Raising a lower bound with many small moment matrices: 7 electrons in 5 orbitals of HS···CH₃···H with C 3.01 Å from S and 1.17 Å from H7

The reacting complex HS···CH₃···H, with C 3.01 Å from S and 1.17 Å from H7, in a straight line. Its heavy atoms lie in the xy plane. We keep 7 electrons in 5 localized ROHF/cc-pVDZ orbitals of the doublet, and freeze the other 20. Filled in the mean field: 1 = s(S), 2 = σ(C–H7), 3 = pz(S). Half filled: 4 = p(S). Empty: 5 = σ*(C–H7).

Let a_p and b_p remove an up and a down electron from orbital p, and E_pq = a_p†a_q + b_p†b_q. Then H = Σ h_pq E_pq + ½ Σ (pq|rs) (E_pq E_rs − δ_qr E_ps) is defined by these rounded integrals, with h_pq = h_qp and (pq|rs) = (qp|rs) = (rs|pq). Any others are set to zero. That can drop small repulsion integrals, apart from their mean field, which we add to h. With that and the rounding, this H is only a model of the active space. Energies are in millihartree.
h11 = −2859, h22 = −1967, h33 = −2370, h44 = −2401, h55 = −1250, h12 = 16, h14 = 41, h15 = −23, h24 = −54, h25 = −97, h45 = 38
(11|11) = 560, (11|22) = 143, (11|33) = 462, (11|44) = 467, (11|55) = 150, (22|22) = 649, (22|33) = 140, (22|44) = 152, (22|55) = 604, (33|33) = 467, (33|44) = 420, (33|55) = 146, (44|44) = 477, (44|55) = 160, (55|55) = 612
(13|13) = 91, (14|14) = 92, (24|24) = 4, (25|25) = 152, (34|34) = 26, (45|45) = 3
(11|12) = −2, (11|15) = 10, (11|24) = 20, (11|25) = 21, (11|45) = −20, (22|12) = 5, (22|14) = −21, (22|15) = −5, (22|24) = −34, (22|25) = −7, (22|45) = 19, (33|12) = −2, (33|15) = 8, (33|24) = 17, (33|25) = 19, (33|45) = −18, (44|12) = −3, (44|15) = 7, (44|24) = 20, (44|25) = 22, (44|45) = −20, (55|12) = 4, (55|14) = −23, (55|15) = −4, (55|24) = −31, (55|25) = −2, (55|45) = 18
(12|14) = 5, (12|25) = −2, (13|35) = 2, (14|15) = −5, (14|24) = −2, (14|25) = −6, (15|25) = 2, (23|34) = 2, (24|25) = 8, (24|45) = −3, (25|45) = −12, (34|35) = −2

E₀ is the lowest energy of this finite-basis H for 7 electrons with total spin 1/2. ⟨H⟩ is linear in the moments γ_pq = ⟨E_pq⟩ and Γ(pq|rs) = ⟨E_pq E_rs⟩ − δ_qr γ_ps, the spin-free one- and two-electron reduced density matrices (RDMs). As H is real, we can take the state to be real, with γ_pq = γ_qp and Γ(pq|rs) = Γ(rs|pq) = Γ(qp|sr). Minimizing ⟨H⟩ over all values of the moments that meet a chosen set of necessary conditions is a semidefinite program, and gives a lower bound (the variational 2-RDM method, or bootstrap).

Our operators are the excitations E_pq, the triplet excitations M_pq = √6 b_p†a_q, the singlet pairs S_pq = b_q a_p + b_p a_q, the triplet pairs T_pq = √6 a_q a_p, the hole pairs S† and T†, and c_p = √2 a_p and c†. The square roots only clear fractions. Averaging a state over all directions of its spin leaves γ and Γ unchanged, so we always do so, for trial states too. Then γ and Γ determine the averages of our operators' products. Normal ordering gives
⟨M_pq†M_rs⟩ = 3δ_pr γ_qs − Γ(qp|rs) − 2Γ(qs|rp)
⟨S_pq†S_rs⟩ = Γ(pr|qs) + Γ(ps|qr)
For holes, add 2δ_pq w_rs + 2δ_rs w_pq − δ_ps w_rq − δ_rq w_ps to each Γ(pq|rs), where w = δ − γ.

The N-representability conditions that we impose are:
- Sum rules, two for the number of electrons and one for the total spin: Σ γ_pp = 7, Σ_r Γ(pq|rr) = 6γ_pq and Σ Γ(pq|qp) = −12.
- Box bounds: 0 ≤ γ_pp ≤ 2, 0 ≤ Γ(pp|qq) ≤ 4, and any other γ is within ±1 and Γ within ±2.
- ⟨A†A⟩ ≥ 0 for each single operator A above.
- The square O†O has ⟨O†O⟩ ≥ 0 for every real combination O of the operators in a chosen basis, so that their moment matrix ⟨A†B⟩ is positive semidefinite. It has a block for each type of operator, and the constant 1 counts as type E. Complete blocks give the P (S, T), Q (S†, T†) and G (E, M) conditions.

This H is small enough to diagonalize, so we do that first. To make a trial state, we take the main kets of the exact lowest state, and optimize and round their amplitudes. This trial state, which we don't normalize, gives an upper bound. In its kets, pq creates the singlet pair a_p†b_q† + a_q†b_p†, pp creates a_p†b_p†, and a lone p creates a_p†.
ψ = 200|11 22 33 4⟩ − 21|11 33 55 4⟩ + 2|11 33 44 5⟩ − 2|11 33 55 2⟩ − |11 33 45 2⟩ − |25 33 44 1⟩
Its energy is U ≈ −10378.915, and its correlation energy, counted from its first ket, is 15.9. The orbitals hold 2.00, 1.98, 2.00, 1.00 and 0.02 electrons. By the gap we mean U minus the lower bound, and by a gain or loss a rise or fall of the lower bound. We also solve with complete blocks beforehand, and use that bound and E₀ to judge our progress and decide when to stop.

We start with these operators in the basis:
Complete blocks: S, T
The bound is then −10942.

Small matrices are cheaper than large ones, so instead of enlarging that basis we now choose small sets of operators of one type, and require each set's own moment matrix to be positive semidefinite. Sets may overlap. A step can start a new set, extend one, or merge two, and its cost is the number of new entries below the diagonal. At each step we look for moves that would rule out the current minimizer, and shortlist them by cheap estimates that use ψ. We try each candidate by solving again, and keep the one that gains most for its cost. Those that we show or work through are picked afterwards: the best of each sort of move, and a random sample of the others. Choices are made before rounding, and ties or very near ties are broken arbitrarily. Gains, losses and computed bounds follow from the rounded gaps, so a very small gain or loss shows as zero. Moments, matrix entries, weights and other diagnostics are each rounded from unrounded values, so they can disagree in the last digits, or show as zero when small. Numbers are computed in floating point unless they are called proved. Proved bounds are rounded outwards, and the windows between them come from the printed numbers, as do percentages. By the minimizer we mean the optimal moments, taken near their analytic centre if they aren't unique.

Steps 1 to 7, showing only what we keep:
step | gap | choice | cost | gain
1 | 563 | start {S22†, S24†} | 1 | 132
2 | 431 | start {T12†, T24†} | 1 | 62
3 | 369 | start {S11†, S44†} | 1 | 59
4 | 310 | start {S11†, S33†} | 1 | 118
5 | 191.6 | start {T24†, T25†} | 1 | 25.7
6 | 165.9 | start {E12, E42} | 1 | 22.2
7 | 143.7 | merge {S11†, S44†} and {S11†, S33†} | 1 | 16.4

The dual solution is a certificate: it writes ⟨H⟩ as the bound plus nonnegative terms, such as weighted squares. A term's slack is its value in ψ, so the slacks add up to the gap and show where the bound, or ψ, falls short. In a tight certificate, an operator's square can therefore have a large weight only if the operator nearly annihilates ψ. A certificate's split into squares isn't unique, so squares that we quote in different places can come from different splits.

Step 8. The gap is 127.3. We try 21 candidates, and show 5.
Terms with most slack, taking at most one from each block: the square of S55 − 0.84 S25 + 0.64 S12 + 0.53 S22 + … with weight 22 has 38.
candidate | a violated O | ⟨O†O⟩ | in ψ | cost | gain
add S24† to {S11†, S33†, S44†} | S11† + S24† | −5.1 | 0.01 | 3 | 19.7
start {E21, E42} | E21 − E42 | −2.6 | 1.0 | 1 | 7.8
start {M12, M22} | M12 − M22 | −7.1 | <0.01 | 1 | 15.6
start {S14†, S44†} | S14† + S44† | −5.9 | <0.01 | 1 | 5.9
start {S22†, S44†} | S22† + S44† | −7.3 | 0.04 | 1 | 8.0
We start {M12, M22}.

Step 9. The gap is 111.7. We try 22 candidates, and show 6.
candidate | a violated O | ⟨O†O⟩ | in ψ | cost | gain
add M41 to {M12, M22} | M12 − M41 | −7.7 | 3.0 | 2 | 16.8
start {E21, E41} | E21 + E41 | −3.9 | 1.0 | 1 | 6.7
start {S12†, S24†} | S12† − S24† | −2.0 | 0.01 | 1 | 5.9
start {S22†, S55†} | S22† + 0.2 S55† | −0.18 | 0.036 | 1 | 13.5
start {S24†, S25†} | S24† + S25† | −0.74 | 0.009 | 1 | 9.4
start {T13†, T23†} | T13† − T23† | −6.2 | 0 | 1 | 1.4
We start {S22†, S55†}.

Step 10. The gap is 98.2. We try 21 candidates, and show 5.
The off-diagonal moments that lower the minimizer's energy most, relative to ψ, are Γ(14|41) = −1.98 (−1.00 in ψ; coefficient 92 in ⟨H⟩, counting every term with this moment), Γ(14|22) = 1.58 (0.00 in ψ; coefficient −42 in ⟨H⟩), γ24 = 0.24 (0.00 in ψ; coefficient −108 in ⟨H⟩) and Γ(11|45) = 0.63 (0.00 in ψ; coefficient −40 in ⟨H⟩).
The minimizer has Γ(12|14) = −1.35 (0.00 in ψ; coefficient 10 in ⟨H⟩), Γ(11|44) = 3.96 (2.00 in ψ), γ11 = 2.00, γ22 = 1.94, Γ(11|22) = 3.88, Γ(12|21) = −1.94 and Γ(14|41) = −1.98. For O = M12 − M41,
⟨O†O⟩ = [3γ22 − 2Γ(11|22) − Γ(12|21)] + [3γ11 − 2Γ(11|44) − Γ(14|41)] + 6Γ(12|14) = 0.00 + 0.06 − 8.10 = −8.04, against 3.0 in ψ.
candidate | a violated O | ⟨O†O⟩ | in ψ | cost | gain
add M41 to {M12, M22} | M12 − M41 | −8.0 | 3.0 | 2 | 19.2
add S24† to {S11†, S33†, S44†} | S11† + S24† | −5.3 | 0.01 | 3 | 20.0
start {E12, E41} | E12 + E41 | −2.7 | 1.0 | 1 | 14.0
start {E21, E41} | E21 + E41 | −3.9 | 1.0 | 1 | 7.6
start {S11†, S24†} | S11† + S24† | −5.3 | 0.01 | 1 | 14.1
We start {S11†, S24†}.

Step 11. The gap is 84.1. We try 23 candidates, and show 5.
Slack in each block or other part of the certificate, leaving out any that rounds to zero: box bounds 14, E 1, S 47, S† 2, T 20.
Terms with most slack: the square of S25 − 0.69 S12 + 0.69 S24 − 0.28 S14 + … with weight 14 has 21; the square of T35 − 0.56 T34 − 0.47 T23 − 0.26 T13 with weight 3.2 has 9.
The minimizer has Γ(12|41) = −2 (0.00 in ψ; coefficient 10 in ⟨H⟩) and Γ(11|44) = 3.85 (2.00 in ψ). For A = M12 and B = M14,
⟨A†A⟩ = 3γ22 − 2Γ(11|22) − Γ(12|21) = 0.00
⟨A†B⟩ = 3γ24 − 2Γ(11|24) − Γ(12|41) = 1.72, ⟨B†B⟩ = 3γ44 − 2Γ(11|44) − Γ(14|41) = 0.00
So O = A − B has ⟨O†O⟩ = −3.4, against less than 0.01 in ψ.
candidate | a violated O | ⟨O†O⟩ | in ψ | cost | gain
add M14 to {M12, M22} | M12 − M14 | −3.4 | <0.01 | 2 | 12.3
start {M11, M24} | M11 − M24 | −7.2 | 0.03 | 1 | 11.9
start {M11, M42} | M11 − M42 | −7.2 | 3.0 | 1 | 11.9
start {M14, M22} | M14 + M22 | −3.3 | <0.01 | 1 | 6.1
start {M14, M24} | M14 − M24 | −5.9 | 0.03 | 1 | 4.3
We start {M11, M24}.

Step 12. The gap is 72.2. We try 22 candidates, and show 6.
The minimizer has Γ(14|22) = 1.87 (0.00 in ψ; coefficient −42 in ⟨H⟩), Γ(22|44) = 3.74 (1.98 in ψ), γ22 = 1.94, Γ(11|22) = 3.87, Γ(12|21) = −1.94, Γ(12|24) = 0.01 and Γ(24|42) = −1.82. For O = M12 + M42,
⟨O†O⟩ = [3γ22 − 2Γ(11|22) − Γ(12|21)] + [3γ22 − 2Γ(22|44) − Γ(24|42)] − 2[Γ(12|24) + 2Γ(14|22)] = 0.02 + 0.16 − 7.50 = −7.32, against 3.0 in ψ.
candidate | a violated O | ⟨O†O⟩ | in ψ | cost | gain
add S12† to {S22†, S24†} | S12† − S24† | −2.4 | 0.01 | 2 | 9.2
start {E23, E43} | E23 + E43 | −3.9 | 1.0 | 1 | 5.7
start {M12, M42} | M12 + M42 | −7.3 | 3.0 | 1 | 8.5
start {M14, M22} | M14 + M22 | −3.7 | <0.01 | 1 | 8.6
start {M33, M42} | M42 − 0.6 M33 | −2.4 | 3.0 | 1 | 3.3
start {S15†, S45†} | S15† + 0.9 S45† | −1.0 | 0.80 | 1 | 9.4
We start {S15†, S45†}.

Step 13. The gap is 62.8. We try 22 candidates, and show 8.
Slack by part: box bounds 9, single operators 1, E 2, S 30, S† 4, T 17.
Terms with most slack: the square of S25 + 0.41 S24 − 0.21 S12 − 0.19 S15 + … with weight 29 has 10; the square of T45 − 0.72 T15 − 0.25 T24 − 0.19 T25 + … with weight 20 has 7.
candidate | a violated O | ⟨O†O⟩ | in ψ | cost | gain
merge {S22†, S24†} and {S22†, S55†} | S22† − 0.7 S24† + 0.2 S55† | −0.13 | 0.039 | 1 | 3.1
add S25† to {S22†, S24†} | S25† − 0.9 S22† | −1.4 | 0.03 | 2 | 10.9
start {M21, M44} | M21 + M44 | −5.6 | 3.1 | 1 | 3.4
start {M22, M25} | M22 + 0.9 M25 | −1.8 | 0.05 | 1 | 3.3
start {M33, M42} | M42 − 0.7 M33 | −2.5 | 3.0 | 1 | 2.4
start {S12†, S14†} | S12† + S14† | −1.4 | <0.01 | 1 | 1.5
start {S22†, S25†} | S25† − 0.9 S22† | −1.4 | 0.03 | 1 | 4.1
start {S24†, S25†} | S25† + 0.9 S24† | −0.73 | 0.007 | 1 | 8.6
We start {S24†, S25†}.

Step 14. The gap is 54.2. We try 21 candidates, and show 6.
candidate | a violated O | ⟨O†O⟩ | in ψ | cost | gain
merge {S11†, S33†, S44†} and {S11†, S24†} | S24† + S33† | −3.6 | 0.01 | 2 | 4.3
add M33 to {M11, M24} | M24 − 0.9 M33 | −4.3 | 0.03 | 2 | 3.3
add S14† to {S11†, S24†} | S14† − S24† | −3.4 | 0.01 | 2 | 4.4
start {E23, E43} | E23 + 0.9 E43 | −3.0 | 0.83 | 1 | 6.8
start {E32, E34} | E32 + E34 | −2.7 | 0 | 1 | 3.6
start {T23†, T34†} | T23† + T34† | −4.2 | 0 | 1 | 3.8
We start {E23, E43}.

Step 15. The gap is 47.4. We try 23 candidates, and show 5.
Off the diagonal, the energy is lowered most by γ24 = 0.37 (0.00 in ψ; coefficient −108 in ⟨H⟩), Γ(14|41) = −1.31 (−1.00 in ψ; coefficient 92 in ⟨H⟩) and Γ(22|24) = 0.40 (0.00 in ψ; coefficient −68 in ⟨H⟩).
candidate | a violated O | ⟨O†O⟩ | in ψ | cost | gain
merge {S11†, S33†, S44†} and {S11†, S24†} | S24† + S33† | −3.6 | 0.01 | 2 | 4.5
add S14† to {S11†, S24†} | S14† − S24† | −3.5 | 0.01 | 2 | 5.6
start {E23, E34} | E23 + 0.9 E34 | −1.4 | 0.02 | 1 | 3.1
start {M12, M44} | M12 + 0.7 M44 | −3.6 | 1.5 | 1 | 5.2
start {T13†, T34†} | T13† + T34† | −4.0 | 0 | 1 | 1.0
We start {M12, M44}.

Step 16. The gap is 42.2. We try 24 candidates, and show 5.
Slack by part: box bounds 0.9, E 4.1, M 0.1, S 18.0, S† 5.3, T 13.4, T† 0.4.
Terms with most slack: the square of T45 − 0.75 T15 − 0.65 T25 − 0.21 T24 + … with weight 20 has 7; the square of S15 − 0.92 S25 − 0.76 S45 + 0.68 S55 + … with weight 7.3 has 5; the square of E12 − 0.18 E42 with weight 110 has 3.4.
candidate | a violated O | ⟨O†O⟩ | in ψ | cost | gain
merge {S11†, S33†, S44†} and {S11†, S24†} | S24† + S33† | −3.8 | 0.01 | 2 | 3.4
add S12† to {S24†, S25†} | S12† − S24† | −1.2 | 0.01 | 2 | 5.8
start {E21, E24} | E21 − E24 | −0.48 | 0.033 | 1 | 2.2
start {M14, M22} | M14 + M22 | −1.8 | <0.01 | 1 | 4.2
start {M14, M33} | M14 − 0.9 M33 | −5.5 | <0.01 | 1 | 1.0
We start {M14, M22}.

Step 17. The gap is 38.0. We try 24 candidates, and show 9.
candidate | a violated O | ⟨O†O⟩ | in ψ | cost | gain
merge {S22†, S24†} and {S11†, S24†} | S11† − S22† | −5.4 | 0.04 | 1 | 0.1
merge {S22†, S24†} and {S24†, S25†} | S25† − 0.9 S22† | −1.0 | 0.03 | 1 | 4.1
add S33† to {S22†, S24†} | S24† + S33† | −3.2 | 0.01 | 2 | 2.6
add S33† to {S11†, S24†} | S24† + S33† | −3.2 | 0.01 | 2 | 2.4
add S33† to {S24†, S25†} | S24† + S33† | −3.2 | 0.01 | 2 | 2.6
start {M11, M12} | M11 + M12 | −6.4 | <0.01 | 1 | 0.3
start {S22†, S25†} | S25† − 0.9 S22† | −1.0 | 0.03 | 1 | 3.8
start {S24†, S33†} | S24† + S33† | −3.2 | 0.01 | 1 | 2.4
start {T12†, T25†} | T12† + T25† | −1.5 | <0.01 | 1 | 2.1
We merge {S22†, S24†} and {S24†, S25†}.

Step 18. The gap is 33.9. We try 23 candidates, and show 8.
The minimizer has γ15 = −0.12 (0.00 in ψ; coefficient −46 in ⟨H⟩) and Γ(15|22) = 0.12 (0.00 in ψ; coefficient −10 in ⟨H⟩). For A = S12† and B = S25†,
⟨A†A⟩ = 2 − γ11 − γ22 + Γ(11|22) + Γ(12|21) = 0
⟨A†B⟩ = −γ15 + Γ(12|25) + Γ(15|22) = 0.21, ⟨B†B⟩ = 2 − γ22 − γ55 + Γ(22|55) + Γ(25|52) = 0.00
So O = A − B has ⟨O†O⟩ = −0.42, against less than 0.001 in ψ.
candidate | a violated O | ⟨O†O⟩ | in ψ | cost | gain
merge {S11†, S33†, S44†} and {S11†, S24†} | S24† + S44† | −4.3 | 0.01 | 2 | 4.0
add S33† to {S11†, S24†} | S24† + S33† | −2.6 | 0.01 | 2 | 2.0
start {M11, M14} | M11 − M14 | −5.2 | <0.01 | 1 | 1.0
start {M13, M23} | M13 − M23 | −6.7 | 0.07 | 1 | 1.4
start {M24, M42} | M24 − 0.8 M42 | −4.7 | 1.9 | 1 | 1.7
start {S12†, S22†} | S12† − S22† | −2.6 | 0.04 | 1 | 1.3
start {S12†, S25†} | S12† − S25† | −0.42 | <0.001 | 1 | 2.7
start {c1†, c2†} | c1† − c2† | −1.3 | 0.02 | 1 | 1.3
We start {S12†, S25†}.

Step 19. The gap is 31.2. We try 21 candidates, and show 5.
candidate | a violated O | ⟨O†O⟩ | in ψ | cost | gain
add T15† to {T24†, T25†} | T15† − T25† | −5.0 | <0.01 | 2 | 5.1
start {E21, E33} | E21 + 0.6 E33 | −1.6 | 1.5 | 1 | 2.1
start {M13, M23} | M13 − M23 | −6.6 | 0.07 | 1 | 1.8
start {S12†, S22†} | S12† − S22† | −3.3 | 0.04 | 1 | 2.8
start {S22†, S44†} | S22† + S44† | −4.9 | 0.04 | 1 | 2.4
We start {S12†, S22†}.

Steps 20 to 30, showing only what we keep:
step | gap | choice | cost | gain
20 | 28.40 | start {M12, M45} | 1 | 2.95
21 | 25.45 | start {S24†, S33†} | 1 | 2.52
22 | 22.93 | start {M11, M45} | 1 | 2.04
23 | 20.89 | start {S22†, S44†} | 1 | 1.93
24 | 18.96 | start {S23†, S34†} | 1 | 1.25
25 | 17.71 | merge {T12†, T24†} and {T24†, T25†} | 1 | 1.04
26 | 16.67 | start {T12†, T45†} | 1 | 1.74
27 | 14.93 | merge {S12†, S22†} and {S22†, S44†} | 1 | 0.92
28 | 14.01 | merge {S22†, S55†} and {S22†, S24†, S25†} | 2 | 1.83
29 | 12.18 | start {S11†, S45†} | 1 | 1.14
30 | 11.04 | start {M15, M33} | 1 | 0.96

We stop here to keep the program small. We end with 20 sets and 31 entries, for which the bound is −10389.00 and the gap is 10.08:
set | loss if removed
E12, E42 | 0.04
E23, E43 | 8.54
M12, M22 | 21.4
M11, M24 | 17.63
M12, M44 | 6.04
M14, M22 | 9.02
M12, M45 | 1.59
M11, M45 | 2.12
M15, M33 | 0.96
S11†, S33†, S44† | 227.2
S11†, S24† | 8.30
S15†, S45† | 0.00
S12†, S25† | 1.08
S24†, S33† | 2.53
S23†, S34† | 1.28
S12†, S22†, S44† | 10.69
S22†, S24†, S25†, S55† | 176.2
S11†, S45† | 1.15
T12†, T24†, T25† | 51.6
T12†, T45† | 2.22
Merging all the sets of each type would take 114 entries and leave a gap of 2.761.

Completing every block, which gives all of P, Q and G, would leave a gap of 0.094. Adding the T1 and T2 conditions as well, ⟨O†O + OO†⟩ ≥ 0 for every cubic O, would leave 0.048.

The sum-of-squares certificate for the conditions that we chose, rounded to rational numbers and verified in exact arithmetic, proves E₀ ≥ −10389.00. These are some of its main squares:
weight | operator | slack
155 | S22† − 0.16 S24† + 0.13 S55† − 0.07 S25† | 0.4
139 | S25 − 0.22 S45 − 0.07 S55 + 0.03 S15 + … | 0.3
135 | S55 + 0.13 S22 + 0.12 S45 − 0.04 S15 + … | 0.5
98 | T25 − 0.19 T45 + … | 0.2
79 | T25† + 0.17 T24† + 0.04 T12† | 0.02
31 | S45 − 0.33 S15 − 0.09 S12 − 0.05 S44 + … | 1.2
To see why S22† and S55† go together, note that S22†|11 33 55 4⟩ = S55†|11 22 33 4⟩. These kets have amplitudes −21 and 200 in ψ, so they cancel in S22† + 0.1 S55†. Its square averages to 0.00049 in ψ, against 0.044 for S22† alone.
Since S25 takes an electron from the nearly empty σ*(C–H7), it nearly annihilates ψ, and its square averages to only 0.0002 there.
Note that S55|11 33 55 4⟩ = S22|11 22 33 4⟩. These kets have amplitudes −21 and 200 in ψ, so they cancel in S55 + 0.1 S22. Its square averages to 0.00049 in ψ, against 0.044 for S55 alone.

With the trial state, we have proved −10389.00 ≤ E₀ ≤ −10378.91, a window of 10.09, or 63% of ψ's correlation energy. Our earlier diagonalization gave E₀ ≈ −10378.96, so the lower bound is off by 10.04 and the upper by 0.05.